Two strictly correlated electrons in a harmonic dot

In the continuous plane, two electrons have the angle-averaged density ρ of oscillator orbitals of unit length. By radial nodes and angular momentum, the occupations are 3/2 in (0, 0) and 1/2 in (1, 1). Pairs at distance d repel with w = 1/d − 1/√(d² + 4). V is the least mean repulsion of any plan, a joint distribution of the two positions with density ρ.

Bounds on the repulsion are rounded outwards (lower ones down, upper ones up). Gaps come from the printed numbers.

The distance is at most r₁ + r₂, with equality on opposite sides of the centre. Its mean is therefore at most ∫rρ ≈ 1.5·0.8862 + 0.5·1.828 ≈ 2.243, and as w is falling and convex, V ≥ w(∫rρ) ≥ 0.113. Convexity also makes it best to match small radii with large ones, since swapping partners brings two distances closer together whenever one pair has both larger radii. With N(r) the mean number within r, the optimal plan has N(r₁) = t and N(r₂) = 2 − t, for t uniform in (0, 1). The two radii meet at r = 0.940.

To bound its energy, cut t into K equal slices. Since w is convex, a pair's mean repulsion in a slice is at least w at its mean distance (Jensen), and at most the chord of w there, drawn across all distances that the positions' ranges allow (w at the least, if they are unbounded). For K = 5, with the chords from unrounded radii:
t | inner radius | outer radius | mean distance | repulsion ≥ | ≤
0 to 0.2 | 0 to 0.370 | 2.23 to ∞ | 0.245 + 2.60 | 0.0639 | 0.1143
0.2 to 0.4 | 0.370 to 0.534 | 1.73 to 2.23 | 0.45584 + 1.9815 | 0.0931 | 0.0997
0.4 to 0.6 | 0.534 to 0.671 | 1.32 to 1.73 | 0.60387 + 1.5035 | 0.1303 | 0.1373
0.6 to 0.8 | 0.671 to 0.803 | 1.10 to 1.32 | 0.73700 + 1.2025 | 0.1566 | 0.1607
0.8 to 1 | 0.803 to 0.940 | 0.940 to 1.10 | 0.8701 + 1.017 | 0.1662 | 0.1694

Averaging over the slices, with the last upper bound standing for V in gap/V:
K | V ≥ | V ≤ | gap/V | time
1 | 0.113 | 0.612 | 407% | <0.01 s
2 | 0.120 | 0.226 | 86% | <0.01 s
5 | 0.12202 | 0.13628 | 12% | 0.02 s
20 | 0.12249 | 0.12377 | 1.0% | 0.06 s
100 | 0.122540 | 0.122647 | 0.087% | 0.3 s
500 | 0.1225449 | 0.1225563 | 0.0093% | 1 s

The dual certificate is the Kantorovich potential u, with u′(r) = w′(r + f), where f is the partner's radius, and u(∞) = 0. Then u(r₁) + u(r₂) − w(d) is greatest on the plan, where it equals 0.370, so V = ∫ρu − 0.370. Uncertified values:
r | N(r) | f | w(r + f) | u(r) | u(f)
0.082 | 0.010 | 3.172 | 0.045 | 0.368 | 0.048
0.18 | 0.048 | 2.77 | 0.058 | 0.364 | 0.065
0.32 | 0.151 | 2.368 | 0.074 | 0.356 | 0.088
0.46 | 0.303 | 1.98 | 0.093 | 0.345 | 0.119
0.57 | 0.450 | 1.60 | 0.122 | 0.333 | 0.159
0.67 | 0.598 | 1.325 | 0.147 | 0.318 | 0.199
0.77 | 0.750 | 1.146 | 0.161 | 0.301 | 0.230
0.87 | 0.901 | 1.015 | 0.167 | 0.282 | 0.255
0.98 | 1.054 | 0.901 | 0.167 | 0.261 | 0.276
1.2 | 1.302 | 0.736 | 0.157 | 0.220 | 0.307
1.7 | 1.589 | 0.542 | 0.113 | 0.147 | 0.337
2.4 | 1.860 | 0.308 | 0.072 | 0.086 | 0.357